Twelve pairs in 24 uncorrelated levels, with constant pairing

A grain has 24 twofold levels at ε₁, …, ε₂₄ = 0, 0.3, 1.2, 1.4, 2, 3.7, 3.8, 6.7, 6.9, 10.7, 10.8, 11.9, 12.4, 13.3, 14.5, 14.7, 15.3, 18.1, 19.3, 20, 20.2, 20.6, 22.2, 23. With b_i† creating a pair in level i and n_i = b_i†b_i = 0 or 1, H = Σ 2ε_i n_i − Σ G_ij b_i†b_j, where G_ij = 0.3 for all i and j. Bound the lowest energy E of 24 electrons that are all paired (2,704,156 states).

Bounds are rounded outwards (lower ones down, upper ones up). Gaps come from the printed numbers.

The best single filling of twelve levels gives E ≤ 118.8 − 3.6 = 115.2. Second-order perturbation theory lowers that by 0.3²/1 + 0.3²/2.8 + 0.3²/3.2 + 0.3²/3.4 + … (144 terms) ≈ 0.790, to 114.410, which the bounds below show to be over E. ⟨H⟩ is linear in the positive matrix P_ij = ⟨b_i†b_j⟩ of trace 12, and a single pair's energies are ≥ −0.94, 0.35, 1.89, 2.64, …, so E ≥ 12·(−0.94) = −11.28. Yang's cap of 12·13/24 = 13/2 on P's eigenvalues gives E ≥ (13/2)·(−0.94) + (11/2)·0.35 ≥ −4.19.

Projected BCS gives E ≤ 113.680, a gain of 1.52 on the single filling, and gaps are shares of that. Minimizing ⟨H⟩ under more and more conditions that every state obeys (⪰ 0 marks a Gram matrix) gives lower bounds:
(1) P ⪰ 0, ⟨n_i⟩ ≤ 1 and Σ⟨n_i⟩ = 12 (300 moments, 0.1 s): E ≥ 62.136, gap 3391%. This optimum has |P(1,2)| = 1.00, above √((1 − ⟨n₁⟩)(1 − ⟨n₂⟩)) = √((1 − 1.00)(1 − 1.00)), which (2) forbids.
(2) Holes, ⟨b_i b_j†⟩ ⪰ 0 (300 moments, 0.1 s): E ≥ 113.029, gap 43%.
(3) Positive density matrices for all 276 sets of two levels (576 moments, 0.9 s): E ≥ 113.029, no gain to these digits.
(4) ⟨n_i n_j⟩ ⪰ 0 and Σ_j ⟨n_i n_j⟩ = 12⟨n_i⟩ (576 moments, 1 s): E ≥ 113.417, gap 17%. This optimum violates (5), with the eigenvalue −0.016 at k = 13.
(5) The 48 matrices ⟨m b_i†b_j + (1 − m) b_j b_i†⟩ ⪰ 0, with m = n_k or 1 − n_k and i, j ≠ k (576 moments, 1 s): E ≥ 113.418, gap 17%.
At (5), dropping (2) gives 113.362, (3) gives 113.051 and (4) gives 113.266.

Some of the moments at some of these optima (uncertified), beside the trial states':
optimum | (1) | (2) | (4) | projected BCS
⟨n₁⟩ | 1.00 | 0.99 | 1.00 | 1.00
⟨n₉⟩ | 1.00 | 0.98 | 0.99 | 0.99
⟨n₁₀⟩ | 0.82 | 0.78 | 0.91 | 0.92
⟨n₁₁⟩ | 0.76 | 0.76 | 0.91 | 0.91
⟨n₁₂⟩ | 0.37 | 0.58 | 0.69 | 0.74
⟨n₁₃⟩ | 0.28 | 0.43 | 0.29 | 0.24
⟨n₁₄⟩ | 0.19 | 0.26 | 0.10 | 0.10
⟨n₁₅⟩ | 0.12 | 0.09 | 0.04 | 0.04
⟨n₁₆⟩ | 0.12 | 0.08 | 0.04 | 0.04
⟨n₂₄⟩ | 0.02 | 0.01 | 0.004 | 0.003
P(12,1) | 0.61 | 0.04 | 0.03 | 0.03
P(12,11) | 0.53 | 0.32 | 0.14 | 0.14
P(12,13) | 0.32 | 0.48 | 0.40 | 0.30
P(12,14) | 0.27 | 0.36 | 0.21 | 0.20
P(12,24) | 0.09 | 0.05 | 0.03 | 0.04
P's top eigenvalue | 12.00 | 2.34 | 1.62 | 1.56

So E is 113.418 to 113.680, with the lower bound from step (5), whose own certificate isn't printed. Other sectors are bounded by separate runs of step (5) and of the trial states. With levels 12 and 13 blocked by single electrons (energy 11.9 + 12.4) and eleven pairs in the rest, the total is 115.270 to 115.315. Breaking that pair changes the energy by 1.590 to 1.897, against 0.5 without interaction. With levels 11 and 13 blocked by single electrons (energy 10.8 + 12.4) and eleven pairs in the rest, the total is 116.268 to 116.346. Breaking that pair changes the energy by 2.588 to 2.928, against 1.6 without interaction.